A strict-correlation bound on the ground state of three electrons hopping on 6 sites of a triangular lattice

A finite lattice model has three spin-polarized electrons, at most one per site. Along two unit vectors at 60°, the sites are A (1,0), B (0,1), C (1,1), D (0,2), E (1,2), F (0,3):

   A
  B C
   D E
    F

The Coulomb pair energy 36/r is rounded to w = 36, 21, 18, 14 at squared distances r² = 1, 3, 4, 7. A uniform field, adding 7 per unit of the first coordinate, gives the rounded site energies v = A 7, B 0, C 7, D 0, E 7, F 0. With n_i counting the particles on site i, the Hamiltonian is Ĥ = T + Σ v_i n_i + W, where W is the total repulsion and T hops with amplitude −t = −5 along the bonds AB, AC, BC, BD, CD, CE, DE, DF, EF. E₀ is its lowest eigenvalue.

Bounds are rounded outwards (lower ones down, upper ones up). Gaps come from the printed numbers.

The pair energies are
   B  C  D  E  F
A 36 36 21 18 14
B    36 36 21 18
C       36 36 21
D          36 36
E             36

Upper bounds. Without hopping, the best configuration (list of occupied sites) is ABF, with repulsion 36 + 14 + 18 = 68 and site energy 7, so E₀ ≤ 75. A trial vector from diagonalizing 20 states gives E₀ ≤ 64.04, with ⟨n⟩ = A 0.94, B 0.42, C 0.16, D 0.40, E 0.15, F 0.93. Gaps are relative to the 10.96 that hopping gains.

Lower bounds. For any potential u, Ĥ = (T + Σ (v_i + u_i) n_i) + (W − Σ u_i n_i). The first part describes free fermions, and is at least the sum of its lowest filled levels, which are rounded down here. The second is classical, and is at least its minimum over the 20 configurations.
1. Take u = 0. The filled levels sum to −13.08 − 3.64 + 5.50 = −11.22. The classical minimum is 68, at ABF (tied with AEF). So E₀ ≥ 56.78 (gap 66%).
2. Take u = −v, which leaves bare hopping. The filled levels sum to −15.91 − 6.24 + 2.22 = −19.93. The classical minimum is 68 + 7 = 75, at ABF. So E₀ ≥ 55.07 (gap 82%).
3. Take the mean field of the trial occupations, Σ_{j≠i} w_ij ⟨n_j⟩, rounded and shifted: u = (1, 30, 44, 36, 35, 0). The filled levels sum to −1.50 + 6.00 + 26.40 = 30.90. The classical minimum is 93 − 109 = −16, at BCE. So E₀ ≥ 14.90 (gap 448%).
4. Maximize over u, which is Kohn–Sham theory with the strictly correlated functional, and round: u = (0, 6, 7, 9, 6, 2). The filled levels sum to −7.07 − 0.31 + 9.04 = 1.66. The classical minimum is 68 − 8 = 60, at ABF (tied with ADE, ADF, AEF and BCF). So E₀ ≥ 61.66 (gap 22%).

Before u is rounded, mixtures of the free ground states and of the classical minima share one density, A 0.80, B 0.45, C 0.20, D 0.49, E 0.18, F 0.88 (uncertified). The determinant of the filled levels is itself a trial state, with energy at most 65.7. The gap of 2.38 has two sources: the trial vector lies 0.99 above step 4's sum of levels and 1.39 above its classical minimum. Eight of the vector's likeliest configurations are
configuration | repulsion W | Σu | W − Σu above its minimum | probability
ADF | 21 + 14 + 36 = 71 | 11 | 0 | 0.330
ABF | 36 + 14 + 18 = 68 | 8 | 0 | 0.326
ACF | 36 + 14 + 21 = 71 | 9 | 2 | 0.135
AEF | 18 + 14 + 36 = 68 | 8 | 0 | 0.082
ABE | 36 + 18 + 21 = 75 | 12 | 3 | 0.033
BDF | 36 + 18 + 36 = 90 | 17 | 13 | 0.025
BEF | 21 + 18 + 36 = 75 | 14 | 1 | 0.018
ABD | 36 + 21 + 36 = 93 | 15 | 18 | 0.013

Changing the hopping, with u optimized anew and each gap relative to that hopping's gain:
t | E₀ ≥, with u = 0 | E₀ ≥, best u | E₀ ≤ | gap
1 | 67.3 | 74.147 | 74.313 | 24%
2 | 65.5 | 71.75 | 72.51 | 31%
5 | 56.7 | 61.66 | 64.04 | 22%
8 | 45.9 | 50.66 | 53.85 | 15%
20 | −1.5 | 5.35 | 9.68 | 6.6%
80 | −240.3 | −230.59 | −222.51 | 2.7%